Raising a lower bound a few operators at a time: one Be–Si σ bond and one unpaired electron of BeSi⁺ at 3.10 Å

BeSi⁺, with its nuclei 3.10 Å apart along z. We keep 3 electrons in 3 atom-centred combinations of ROHF/cc-pVDZ orbitals of the doublet, and freeze the other 14. They are 1 = s(Be), 2 = p(Si→Be), 3 = px(Si).

Let a_p and b_p remove an up and a down electron from orbital p, and E_pq = a_p†a_q + b_p†b_q. Then H = Σ h_pq E_pq + ½ Σ (pq|rs) (E_pq E_rs − δ_qr E_ps) is defined by these rounded integrals, with h_pq = h_qp and (pq|rs) = (qp|rs) = (rs|pq). Any others are set to zero. That can drop small repulsion integrals, apart from their mean field, which we add to h. With that and the rounding, this H is only a model of the active space. Energies are in millihartree.
h11 = −1019, h22 = −938, h33 = −918, h12 = −68
(11|11) = 378, (11|22) = 195, (11|33) = 176, (22|22) = 392, (22|33) = 342, (33|33) = 378
(12|12) = 4, (23|23) = 23
(11|12) = 8, (22|12) = −7, (33|12) = −8

E₀ is the lowest energy of this finite-basis H for 3 electrons with total spin 1/2. ⟨H⟩ is linear in the moments γ_pq = ⟨E_pq⟩ and Γ(pq|rs) = ⟨E_pq E_rs⟩ − δ_qr γ_ps, the spin-free one- and two-electron reduced density matrices (RDMs). As H is real, we can take the state to be real, with γ_pq = γ_qp and Γ(pq|rs) = Γ(rs|pq) = Γ(qp|sr). Minimizing ⟨H⟩ over all values of the moments that meet a chosen set of necessary conditions is a semidefinite program, and gives a lower bound (the variational 2-RDM method, or bootstrap).

Our operators are the excitations E_pq, the triplet excitations M_pq = √6 b_p†a_q, the singlet pairs S_pq = b_q a_p + b_p a_q, the triplet pairs T_pq = √6 a_q a_p, the hole pairs S† and T†, and c_p = √2 a_p and c†. The square roots only clear fractions. Averaging a state over all directions of its spin leaves γ and Γ unchanged, so we always do so, for trial states too. Then γ and Γ determine the averages of our operators' products. Normal ordering gives
⟨E_pq†E_rs⟩ = δ_pr γ_qs + Γ(qp|rs)
⟨M_pq†M_rs⟩ = 3δ_pr γ_qs − Γ(qp|rs) − 2Γ(qs|rp)
⟨S_pq†S_rs⟩ = Γ(pr|qs) + Γ(ps|qr)
⟨c_p†c_q⟩ = γ_pq
For holes, replace γ_pq by 2δ_pq − γ_pq, and add 2δ_pq w_rs + 2δ_rs w_pq − δ_ps w_rq − δ_rq w_ps to each Γ(pq|rs), where w = δ − γ.

The N-representability conditions that we impose are:
- Sum rules, two for the number of electrons and one for the total spin: R = Σ γ_pp − 3, R_pq = Σ_r Γ(pq|rr) − 2γ_pq and V = Σ Γ(pq|qp) are zero.
- Box bounds: 0 ≤ γ_pp ≤ 2, 0 ≤ Γ(pp|qq) ≤ 4, and any other γ is within ±1 and Γ within ±2.
- ⟨A†A⟩ ≥ 0 for each single operator A above.
- The square O†O has ⟨O†O⟩ ≥ 0 for every real combination O of the operators in a chosen basis, so that their moment matrix ⟨A†B⟩ is positive semidefinite. It has a block for each type of operator, and the constant 1 counts as type E. Complete blocks give the P (S, T), Q (S†, T†) and G (E, M) conditions.

This H is small enough to diagonalize, so we do that first. To make a trial state, we take the main kets of the exact lowest state, and optimize and round their amplitudes. This trial state, which we don't normalize, gives an upper bound. In its kets, pq creates the singlet pair a_p†b_q† + a_q†b_p†, pp creates a_p†b_p†, and a lone p creates a_p†.
ψ = 100|11 3⟩ + 65|12 3⟩ + 17|22 3⟩ + 9|23 1⟩
Its energy is U ≈ −2307.697. The orbitals hold 1.55, 0.45 and 1.00 electrons. By the gap we mean U minus the lower bound, and by a gain or loss a rise or fall of the lower bound. We also solve with complete blocks beforehand, and use that bound and E₀ to judge our progress and decide when to stop.

We start with an empty basis. The bound is then −2508.0.

At each step we look for single operators or small groups that would rule out the current minimizer, and shortlist them, mainly by cheap estimates that use ψ. We try each candidate by solving again, and keep the one that raises the bound most per operator. Those that we show or work through are picked afterwards: the winner, and a sample that favours large gains and violations. Choices are made before rounding, and ties or very near ties are broken arbitrarily. Gains, losses and computed bounds follow from the rounded gaps, so a very small gain or loss shows as zero. Moments, matrix entries, weights and other diagnostics are each rounded from unrounded values, so they can disagree in the last digits, or show as zero when small. Numbers are computed in floating point unless they are called proved. Proved bounds are rounded outwards, and the windows between them come from the printed numbers. By the minimizer we mean the optimal moments, taken near their analytic centre if they aren't unique.

The dual solution is a certificate: it writes ⟨H⟩ as the bound plus nonnegative terms, such as weighted squares. A term's slack is its value in ψ, so the slacks add up to the gap and show where the bound, or ψ, falls short. In a tight certificate, an operator's square can therefore have a large weight only if the operator nearly annihilates ψ. A certificate's split into squares isn't unique, so squares that we quote in different places can come from different splits.

Step 1. The gap is 200.3. We try 22 candidates, and show 11.
(a) The minimizer has Γ(11|12) = −2 (0.68 in ψ; coefficient 16 in ⟨H⟩, counting every term with this moment), Γ(12|22) = 2 (0.12 in ψ; coefficient −14 in ⟨H⟩), γ11 = 2, γ12 = 1, γ22 = 0, Γ(11|11) = 2, Γ(11|22) = 0, Γ(12|21) = 0 and Γ(22|22) = 0. For O = M12 − 0.8 M11 + 0.6 M22,
⟨O†O⟩ = [3γ22 − 2Γ(11|22) − Γ(12|21)] + 0.64[3γ11 − 3Γ(11|11)] + 0.36[3γ22 − 3Γ(22|22)] − 1.6[3γ12 − 3Γ(11|12)] − 3.6Γ(12|22) + 0.96[Γ(11|22) + 2Γ(12|21)] = 0.00 + 0.00 + 0.00 − 14.40 − 7.20 + 0.00 = −21.60, against 1.6 in ψ.
Adding M11, M12 and M22 would constrain Γ(12|22), Γ(11|12), γ12 and Γ(11|22), whose box-bound terms have slack 35 + 31 + 26 + 0 = 92. They gain 92.0.
(b) The minimizer has Γ(23|23) = −2 (0.00 in ψ; coefficient 23 in ⟨H⟩), γ33 = 1 and Γ(33|33) = 0. For O = S33† + 0.6 S22†,
⟨O†O⟩ = [4 − 4γ33 + 2Γ(33|33)] + 0.36[4 − 4γ22 + 2Γ(22|22)] + 2.4Γ(23|23) = 0.00 + 1.44 − 4.80 = −3.36, against 0.81 in ψ.
Adding S22† and S33† would constrain Γ(23|23), whose box-bound term has slack 46. They gain 29.0.
(c) For O = E22 − 0.7 E21,
⟨O†O⟩ = [γ22 + Γ(22|22)] + 0.49[γ11 + Γ(12|21)] − 1.4[γ12 + Γ(12|22)] = 0.00 + 0.98 − 4.20 = −3.22, against 0.16 in ψ.
Adding E21 and E22 would constrain Γ(12|22) and γ12, whose box-bound terms have slack 35 + 26 = 61. They gain 70.9.
Gains from other candidates: E12, E21 and E22 → 78.4; M11 and M12 → 90.0; M12 and M22 → 60.0; M23 and M32 → 39.5; S12 and S22 → 60.0; S22 and S33 → 46.0; S11† and S12† → 90.0; S12† and S22† → 21.6.
We keep M11 and M12. To see why M12 and M11 go together, note that M12|22 3⟩ = M11|12 3⟩. These kets have amplitudes 17 and 65 in ψ, so they cancel in M12 − 0.26 M11. Its square averages to 0.016 in ψ, against 0.11 for M12 alone. The new certificate has M11 in the square of M12 − 0.69 M11, with weight 7.3, and its cross terms with M11 supply −30 of the coefficient −136 of γ12 in ⟨H⟩.

Step 2. The gap is 110.3. We try 22 candidates, and show 7.
Terms with most slack, taking at most one from each block: 23(2 + Γ(23|23)) has 46; 134(1 − γ12) has 27.
(a) The minimizer has Γ(23|23) = −2 (0.00 in ψ; coefficient 23 in ⟨H⟩), Γ(22|22) = 0 and Γ(33|33) = 0. For O = S22 + S33,
⟨O†O⟩ = 2Γ(22|22) + 2Γ(33|33) + 4Γ(23|23) = 0.00 + 0.00 − 8.00 = −8.00, against 0.07 in ψ.
Adding S22 and S33 would constrain Γ(23|23), whose box-bound term has slack 46. They gain 46.0.
(b) The minimizer has γ22 = 0 (0.45 in ψ), γ12 = 1 (0.80 in ψ; coefficient −136 in ⟨H⟩) and γ11 = 2. For O = c2 − 0.4 c1,
⟨O†O⟩ = γ22 + 0.16γ11 − 0.8γ12 = 0.00 + 0.32 − 0.80 = −0.48, against 0.061 in ψ.
Adding c1 and c2 would constrain γ12, whose box-bound term has slack 27. They gain 7.0.
Gains from other candidates: E23 and E32 → 39.5; M21 → 20.1; M22 → 2.0; S11 and S12 → 14.0; S22† and S33† → 29.0.
We keep S22 and S33.

In tables, O combines the new operators, and perhaps some already in the basis, so that its square has a negative average at the minimizer.

Step 3. The gap is 64.3. We try 22 candidates, and show 8.
Slack in each block or other part of the certificate, leaving out any that rounds to zero: box bounds 40, single operators 22, M 2.
Terms with most slack: 134(1 − γ12) has 27; 4.0(2 + Γ(12|12)) has 9.
The off-diagonal moments that lower the minimizer's energy most, relative to ψ, are γ12 = 1 (0.80 in ψ; coefficient −136 in ⟨H⟩), Γ(12|33) = 2 (0.80 in ψ; coefficient −16 in ⟨H⟩) and Γ(12|12) = −2 (0.19 in ψ; coefficient 4 in ⟨H⟩).
The minimizer has γ22 = 0 (0.45 in ψ), Γ(12|21) = 0 (0.41 in ψ; coefficient 4 in ⟨H⟩) and γ12 = 1 (0.80 in ψ; coefficient −136 in ⟨H⟩). For O = E12 − 0.6,
⟨O†O⟩ = [γ22 + Γ(12|21)] + 0.36 − 1.2γ12 = 0.00 + 0.36 − 1.20 = −0.84, against 0.26 in ψ.
Adding the constant and E12 would constrain γ12, whose box-bound term has slack 27. They gain 20.2.
Other candidates:
add | O | ⟨O†O⟩ | in ψ | gain
E11, E12 | E12 − 0.4 E11 | −1.0 | 0.10 | 36.8
E12, E21 | E12 + 0.6 E21 | −1.7 | 1.8 | 7.6
M21 | M12 − 0.6 M21 | −5.0 | 2.0 | 19.9
M22 | M12 − M22 | −6.0 | 2.1 | 2.0
S11 | S22 + 0.6 S11 | −3.4 | 1.3 | 7.8
S11†, S12†, S22† | S11† + S12† + S22† | −12 | 0.7 | 11.9
S13†, S23† | S13† − 0.6 S23† | −0.84 | 1.1 | 0.0
We keep M21, which moves an electron from s(Be) to p(Si→Be) and flips its spin. The operator M21 + 1.9 M11 puts an electron into the bonding combination of p(Si→Be) and s(Be), φ2 + 1.9φ1 (where φ_p is orbital p), which already holds 1.97 electrons. So its square averages to only 0.16 in ψ, against 3.4 for M21 alone. The new certificate has M21 in the square of M11 + 0.46 M21 − 0.18 M12, with weight 8.0, and its cross terms with M21 supply all of the coefficient 4 of Γ(12|12) in ⟨H⟩.

Step 4. The gap is 44.4. We try 22 candidates, and show 10.
Terms with most slack: 112(1 − γ12) has 23; the square of M13 with weight 15 has 9; the square of S11† with weight 87 has 6.
(a) The minimizer has γ12 = 1 (0.80 in ψ; coefficient −136 in ⟨H⟩), γ11 = 1.61 and γ22 = 0.36. For O = c1† + 0.6 c2†,
⟨O†O⟩ = [2 − γ11] + 0.36[2 − γ22] − 1.2γ12 = 0.39 + 0.59 − 1.20 = −0.22, against 0.051 in ψ.
Adding c1† and c2† would constrain γ12, whose box-bound term has slack 22.6. They gain 9.1.
(b) The minimizer has Γ(12|21) = −0.09 (0.41 in ψ; coefficient 4 in ⟨H⟩), Γ(11|11) = 1.23 and Γ(11|12) = 0.74. For O = E12 − 0.5 E11,
⟨O†O⟩ = [γ22 + Γ(12|21)] + 0.25[γ11 + Γ(11|11)] − [γ12 + Γ(11|12)] = 0.27 + 0.71 − 1.74 = −0.76, against 0.046 in ψ.
Adding E11 and E12 would constrain γ12, whose box-bound term has slack 22.6. They gain 26.1.
(c) The minimizer has Γ(11|22) = 0.32. For O = S11† + 0.8 S12†,
⟨O†O⟩ = [4 − 4γ11 + 2Γ(11|11)] + 0.64[2 − γ11 − γ22 + Γ(11|22) + Γ(12|21)] + 1.6[2Γ(11|12) − 2γ12] = 0.02 + 0.17 − 0.83 = −0.64, against 0.22 in ψ.
Adding S11† and S12† would constrain γ12, whose box-bound term has slack 22.6. They gain 34.2.
Gains from other candidates: E12 and E22 → 0.7; M22 → 16.2; M33 → 4.7; S11 and S12 → 13.7; S12 → 1.3; S12† and S22† → 2.6; c1 and c2 → 4.0.
We keep S11† and S12†. Note that S11†|22 3⟩ = −S12†|12 3⟩. These kets have amplitudes 17 and 65 in ψ, so they cancel in S11† + 0.26 S12†. Its square averages to 0.00036 in ψ, against 0.065 for S11† alone. The new certificate has S12† in the square of S11† + 0.3 S12†, with weight 130.

Step 5. The gap is 10.17. We try 16 candidates, and show 8.
Slack by part: box bounds 2.4, single operators 6.1, M 1.3, S 0.3, S† 0.1.
Terms with most slack: the square of T13† with weight 6.3 has 3.6; 2.0(2 − Γ(12|33)) has 2.4; the square of S23 with weight 16 has 2.3.
The minimizer has Γ(12|22) = −1.10 (0.12 in ψ; coefficient −14 in ⟨H⟩), γ11 = 1.47, γ12 = 0.84, γ22 = 0.51, Γ(11|22) = 0.48, Γ(12|21) = −0.07 and Γ(22|22) = 0.05. For O = M22 − 0.8 M21,
⟨O†O⟩ = [3γ22 − 3Γ(22|22)] + 0.64[3γ11 − 2Γ(11|22) − Γ(12|21)] − 1.6[3γ12 − 3Γ(12|22)] = 1.38 + 2.25 − 9.31 = −5.68, against 0.16 in ψ.
Adding M22 gains 5.78.
Other candidates:
add | O | ⟨O†O⟩ | in ψ | gain
1, E12 | E12 − 0.7 | −0.24 | 0.23 | 1.39
E12, E22, E33 | E12 − 0.8 E33 + 0.6 E22 | −3.7 | 0.10 | 2.65
E12, E33 | E12 − 0.9 E33 | −2.3 | 0.23 | 2.58
S12 | S22 + 0.9 S12 | −3.5 | 1.2 | 1.96
S22† | S12† + 0.8 S22† | −4.5 | 0.09 | 3.13
T13, T23 | T23 − 0.9 T13 | −1.4 | 0.29 | 0.00
T13†, T23† | T13† + 0.2 T23† | −0.11 | 0.22 | 0.00
We keep M22, which flips the spin in p(Si→Be). The operator M22 − 0.5 M21 takes an electron from the antibonding combination of p(Si→Be) and s(Be), φ2 − 0.5φ1, which holds only 0.03 electrons. So its square averages to only 0.061 in ψ, against 1.3 for M22 alone. The new certificate has M22 in the square of M11 + 0.77 M21 − 0.72 M12 − 0.43 M22, with weight 14, and its cross terms with M22 supply −27 of the coefficient −136 of γ12 in ⟨H⟩.

Step 6. The gap is 4.39. We try 8 candidates.
Slack by part: single operators 3.25, M 0.98, S 0.14, S† 0.02.
Off the diagonal, the energy is lowered most by Γ(23|32) = −0.48 (−0.31 in ψ; coefficient 23 in ⟨H⟩), γ12 = 0.817 (0.798 in ψ; coefficient −136 in ⟨H⟩) and Γ(12|22) = 0.144 (0.116 in ψ; coefficient −14 in ⟨H⟩).
As a check, we then solve for each operator not yet in block M, with these gains: M13 → 0.00; M23 → 0.00; M31 → 0.00; M32 → 0.00; M33 → 2.88.
And for each not yet in block S: S11 → 0.09; S12 → 0.09; S13 → 0.00; S23 → 0.00.
And for each not yet in block S†: S13† → 0.00; S22† → 0.07; S23† → 0.00; S33† → 0.00.
The best of these is also the best of our candidates. We keep M33, which flips the spin in px(Si). The new certificate has M33 in the square of M11 − 0.99 M12 + 0.99 M21 − 0.94 M22 + 0.28 M33, with weight 11, and its cross terms with M33 supply 11 of the coefficient 23 of Γ(23|32) in ⟨H⟩.

Step 7. The gap is 1.507. We try 7 candidates, and show 6.
Slack by part: M 1.42, S 0.09.
Terms with most slack: the square of M21 + 0.93 M11 − 0.71 M22 + 0.21 M33 + … with weight 13 has 1.24.
(a) The minimizer has Γ(23|32) = −0.44 (−0.31 in ψ; coefficient 23 in ⟨H⟩), γ11 = 1.54, γ12 = 0.79, γ22 = 0.46, Γ(13|31) = −0.55 and Γ(13|32) = −0.43. For O = E32 − 0.3 E31,
⟨O†O⟩ = [γ22 + Γ(23|32)] + 0.09[γ11 + Γ(13|31)] − 0.6[γ12 + Γ(13|32)] = 0.020 + 0.089 − 0.216 = −0.107, against 0.018 in ψ.
Adding E31 and E32 gains 0.589.
(b) The minimizer has Γ(11|11) = 1.114 (1.128 in ψ). For A = S11† and B = S22†,
⟨A†A⟩ = 4 − 4γ11 + 2Γ(11|11) = 0.0629
⟨A†B⟩ = 2Γ(12|12) = 0.398, ⟨B†B⟩ = 4 − 4γ22 + 2Γ(22|22) = 2.23
So O = A − 0.2B has ⟨O†O⟩ = −0.0071, against 0.0020 in ψ.
Adding S22† gains 0.313.
(c) The minimizer has Γ(11|33) = 1.54, Γ(12|33) = 0.79 and Γ(22|33) = 0.46. For O = S23 − 0.3 S13,
⟨O†O⟩ = [Γ(22|33) + Γ(23|32)] + 0.09[Γ(11|33) + Γ(13|31)] − 0.6[Γ(12|33) + Γ(13|32)] = 0.020 + 0.089 − 0.216 = −0.107, against 0.018 in ψ.
Adding S13 and S23 gains 0.520, though neither helps alone.
Gains from other candidates: S11 → 0.029; S12 → 0.000; T13† and T23† → 0.201.
We keep S22†, which puts a singlet pair into p(Si→Be). Note that S11†|22 3⟩ = S22†|11 3⟩. These kets have amplitudes 17 and 100 in ψ, so they cancel in S11† − 0.17 S22†. Its square averages to 0 in ψ, against 0.065 for S11† alone. The new certificate has S22† in the square of S11† − 0.14 S22† + 0.06 S12†, with weight 79, and its cross terms with S22† supply −2.4 of the coefficient −14 of Γ(12|22) in ⟨H⟩.

Step 8. The gap is 1.194. We try 7 candidates.
(a) The minimizer has Γ(23|32) = −0.42 (−0.31 in ψ; coefficient 23 in ⟨H⟩), Γ(13|32) = −0.39 (−0.46 in ψ; coefficient 0 in ⟨H⟩), γ11 = 1.55, γ12 = 0.79, γ22 = 0.45 and Γ(13|31) = −0.58. For O = E32 − 0.4 E31,
⟨O†O⟩ = [γ22 + Γ(23|32)] + 0.16[γ11 + Γ(13|31)] − 0.8[γ12 + Γ(13|32)] = 0.030 + 0.155 − 0.320 = −0.135, against 0.012 in ψ.
Adding E31 and E32 gains 0.771.
(b) The minimizer has Γ(13|31) = −0.584 (−0.67 in ψ; coefficient 0 in ⟨H⟩), Γ(13|32) = −0.386 (−0.46 in ψ; coefficient 0 in ⟨H⟩), γ33 = 1.001, Γ(11|33) = 1.547, Γ(12|33) = 0.790 and Γ(22|33) = 0.45. For O = M13 + 0.5 M23,
⟨O†O⟩ = [3γ33 − 2Γ(11|33) − Γ(13|31)] + 0.25[3γ33 − 2Γ(22|33) − Γ(23|32)] − [2Γ(12|33) + Γ(13|32)] = 0.493 + 0.631 − 1.194 = −0.070, against 0.047 in ψ.
Adding M13 and M23 gains 0.365, though neither helps alone.
Gains from other candidates: S11 → 0.012; S12 → 0.000; S13 and S23 → 0.807; S33† → 0.001; T13† and T23† → 0.353.
We keep S13 and S23. The operator S13 − 1.9 S23 takes an electron from the antibonding combination of s(Be) and p(Si→Be), φ1 − 1.9φ2, which holds only 0.03 electrons. So its square averages to only 0.10 in ψ, against 0.87 for S13 alone. The new certificate has S13 in the square of S23 − 0.38 S13, with weight 11, and its cross terms with S13 supply −8.3 of the coefficient −16 of Γ(12|33) in ⟨H⟩.

With 12 operators added, the bound is −2308.084 and the gap is 0.387. We stop here, because little is left to gain in this way.

Gains from completing one block: E → 0.000; M → 0.000; S → 0.036; S† → 0.002; T → 0.000; T† → 0.000.
Completing every block, which gives all of P, Q and G, would leave a gap of 0.283. Adding the T1 and T2 conditions as well, ⟨O†O + OO†⟩ ≥ 0 for every cubic O, would leave 0.000.

To see which of the first 7 choices still matter, we take each out of the final basis in turn:
operators | gain when added | loss if removed now
M11, M12 | 90.0 | 52.0
S22, S33 | 46.0 | 45.9
M21 | 19.9 | 4.39
S11†, S12† | 34.2 | 13.41
M22 | 5.78 | 3.78
M33 | 2.88 | 3.93
S22† | 0.313 | 0.600

For a proof in whole numbers, we take the conditions that we chose, and leave out operators or split blocks wherever that loses little. We then search for whole numbers near their sum-of-squares certificate for 40⟨H⟩, by lattice reduction and simulated annealing, having found nothing good enough for 20⟨H⟩. Each Gram matrix Z below is given by its lower triangle. It is positive semidefinite, since in Gaussian elimination every pivot is positive, and so Σ Z_AB ⟨A†B⟩ ≥ 0.

M12: 1500
M22: 583 410
M11: −734 −322 396
M21: −540 −345 310 306
M33: −141 −65 72 59 14
Pivots: 1500, 183, 29, 0.18, 0.07

S23: 434
S13: −164 62
Pivots: 434, 0.03

S33: 840
S22: 230 65
Pivots: 840, 2.0

S11†: 3237
S12†: −357 452
S22†: −770 336 336
Pivots: 3237, 413, 0.06

Single squares, with |O|² = O†O: 424|S33†|²
Sum rules: −25144 R + 2161 R11 − 476 R12 + 8155 R22 + 4961 R33 + 113 V
Subtract the averages of all these from 40⟨H⟩. For example, these coefficients of 40⟨H⟩ split as follows:
γ12: −5440 = −6474 (M) + 84 (S†) + 952 (sum rules) − 2 (remainder)
Γ(11|12): 640 = 2544 (M) − 1428 (S†) − 476 (sum rules)
Γ(12|12): 160 = 3240 (M) − 3080 (S†)
Γ(12|21): 160 = −518 (M) + 452 (S†) + 226 (sum rules)
Γ(12|22): −560 = −1428 (M) + 1344 (S†) − 476 (sum rules)
Γ(12|33): −640 = 164 (M) − 328 (S) − 476 (sum rules)
Γ(23|32): 920 = 260 (M) + 434 (S) + 226 (sum rules)
The remainder is −92324 − 2γ12, which by the box bounds is at least −92326.
So E₀ ≥ −92326/40. The computed bound was −2308.084, so this shorter proof gives up 0.066.

With the trial state, we have proved −2308.150 ≤ E₀ ≤ −2307.697, a window of 0.453. Our earlier diagonalization gave E₀ ≈ −2307.6973, so the lower bound is off by 0.4527 and the upper by 0.0003.